6 to 27 fermions held together by springs and Coulomb repulsion

N identical fermions move in the three-dimensional continuum at zero total momentum, with H = Σpᵢ²/2m + Σv(rᵢⱼ) over all pairs and v(r) = r² + 0.5/r. Units are ħ = m = 1. They have two spin states. Bound the bottom E of the spectrum when these hold 4 + 2, 6 + 5 or 18 + 9 particles.

Bounds are rounded outwards (lower ones down, upper ones up), with each boson energy in the summary rounded up. Gaps come from the printed numbers.

Pairs. At zero total momentum H is the sum over pairs of ap² + v with a = 2/N (Hall–Post), so an even pair is above that operator's lowest even level, and an odd pair above its lowest odd one. Even pairs outnumber odd ones by at most Σ(column − row) over the Young diagram whose columns are the spin populations.
Stars. H is also half the sum, over each choice of a central particle, of the others moving independently around it in ap² + v with a = 1/(N − 1) (Lévy-Leblond). They must fill its levels by Pauli's rule. Let Fₙ be the sum of the lowest n states; labels such as 1p count the levels within a partial wave. A spin state with n particles then contributes [(N − n)Fₙ + nFₙ₋₁]/2.
Upper bounds come from determinants of oscillator orbitals, the lowest being exp(−r²/2s), filled in the order x, y, z, xx, xy, xz, yy, …. With Q quanta, their internal kinetic energy is (Q + (3/2)(N − 1))/2s, and their potential energy is a sum of Talmi integrals Iₖ, the means of v in the densities r²ᵏ exp(−r²/2s). As v is convex in r², any tangent α + λr² lies below it, and that solvable problem bounds E from the same side (envelope theory).

N = 4 + 2. At a = 1/3 the even and odd levels are at least 2.422 and 3.368. The diagram gives −5, so at least 10 of the 15 pairs are odd, and E ≥ 5 × 2.422 + 10 × 3.368 ≥ 45.79. At a = 1/5 the lowest states are at or above 2.102 (1s) and 2.777 (1p ×3), so E ≥ F₄ + 2 F₃ + 2 F₂ + F₁ = 1 × 10.433 + 2 × 7.656 + 2 × 4.879 + 1 × 2.102 ≥ 37.60. The determinant has Q = 4 and ⟨H⟩ = 5.75/s + (17/4)I₀ + (19/2)I₁ + (5/4)I₂. At s = 0.319, I₀, I₁, … ≈ 1.663, 2.066, 2.610, so ⟨H⟩ ≈ 18.03 + 29.96 and E ≤ 47.99. The tangent at r = 1.2 has α ≈ 0.6250 and λ ≈ 0.8553, so E ≥ 15α + 11.5√(12λ) ≥ 46.21.

N = 6 + 5. At a = 2/11 the even and odd levels are at least 2.053 and 2.685. The diagram gives −20, so on average at least 37.5 of the 55 pairs are odd, and E ≥ 17.5 × 2.053 + 37.5 × 2.685 ≥ 136.6. At a = 1/10 the lowest states are at or above 1.802 (1s), 2.210 (1p ×3) and 2.730 (1d ×5), so E ≥ 2.5 F₆ + 6 F₅ + 2.5 F₄ = 2.5 × 13.892 + 6 × 11.162 + 2.5 × 8.432 ≥ 122.7. The determinant has Q = 12 and ⟨H⟩ = 13.5/s + (775/64)I₀ + (525/16)I₁ − (27/32)I₂ + (141/16)I₃ + (135/64)I₄. At s = 0.241, I₀, I₁, … ≈ 1.5356, 1.7468, 2.1204, 2.5405, 2.9812, so ⟨H⟩ ≈ 56.02 + 102.80 and E ≤ 158.9. The tangent at r = 1.12 has α ≈ 0.6696 and λ ≈ 0.8221, so E ≥ 55α + 27√(22λ) ≥ 151.6.

N = 18 + 9. At a = 2/27 the even and odd levels are at least 1.707 and 2.029. The diagram gives −180, so on average at least 265.5 of the 351 pairs are odd, and E ≥ 85.5 × 1.707 + 265.5 × 2.029 ≥ 684.6. At a = 1/26 the lowest states are at or above 1.552 (1s), 1.736 (1p ×3), 2.008 (1d ×5), 2.262 (2s), 2.322 (1f ×7) and 2.469 (2p ×3), so E ≥ 4.5 F₁₈ + 9 F₁₇ + 9 F₉ + 4.5 F₈ = 4.5 × 37.785 + 9 × 35.316 + 9 × 16.800 + 4.5 × 14.792 ≥ 705.6. The determinant has Q = 52 and ⟨H⟩ = 45.5/s + (1347/32)I₀ + (12953/64)I₁ − (1991/16)I₂ + (8641/32)I₃ − (4281/32)I₄ + (6061/64)I₅. At s = 0.16, I₀, I₁, … ≈ 1.477, 1.465, 1.652, 1.896, 2.165, 2.448, so ⟨H⟩ ≈ 284.4 + 607.3 and E ≤ 891.7. The tangent at r = 1.04 has α ≈ 0.7212 and λ ≈ 0.7778, so E ≥ 351α + 91√(54λ) ≥ 842.8.

Summary. The first bound puts every pair in the even level. The gap is between the best lower bound and the upper one, relative to the trial state's kinetic energy.
N | no Pauli rule | parity | stars | envelope | upper bound | gap
4 + 2 | 36.33 | 45.79 | 37.60 | 46.21 | 47.99 | 9.9% (envelope)
6 + 5 | 112.9 | 136.6 | 122.7 | 151.6 | 158.9 | 13% (envelope)
18 + 9 | 599.1 | 684.6 | 705.6 | 842.8 | 891.7 | 17% (envelope)
Subtracting the energy of a Gaussian state of as many bosons proves that antisymmetry costs at least 46.21 − 36.58 = 9.63 for N = 6, 151.6 − 114.5 = 37.1 for N = 11 and 842.8 − 618.8 = 224.0 for N = 27.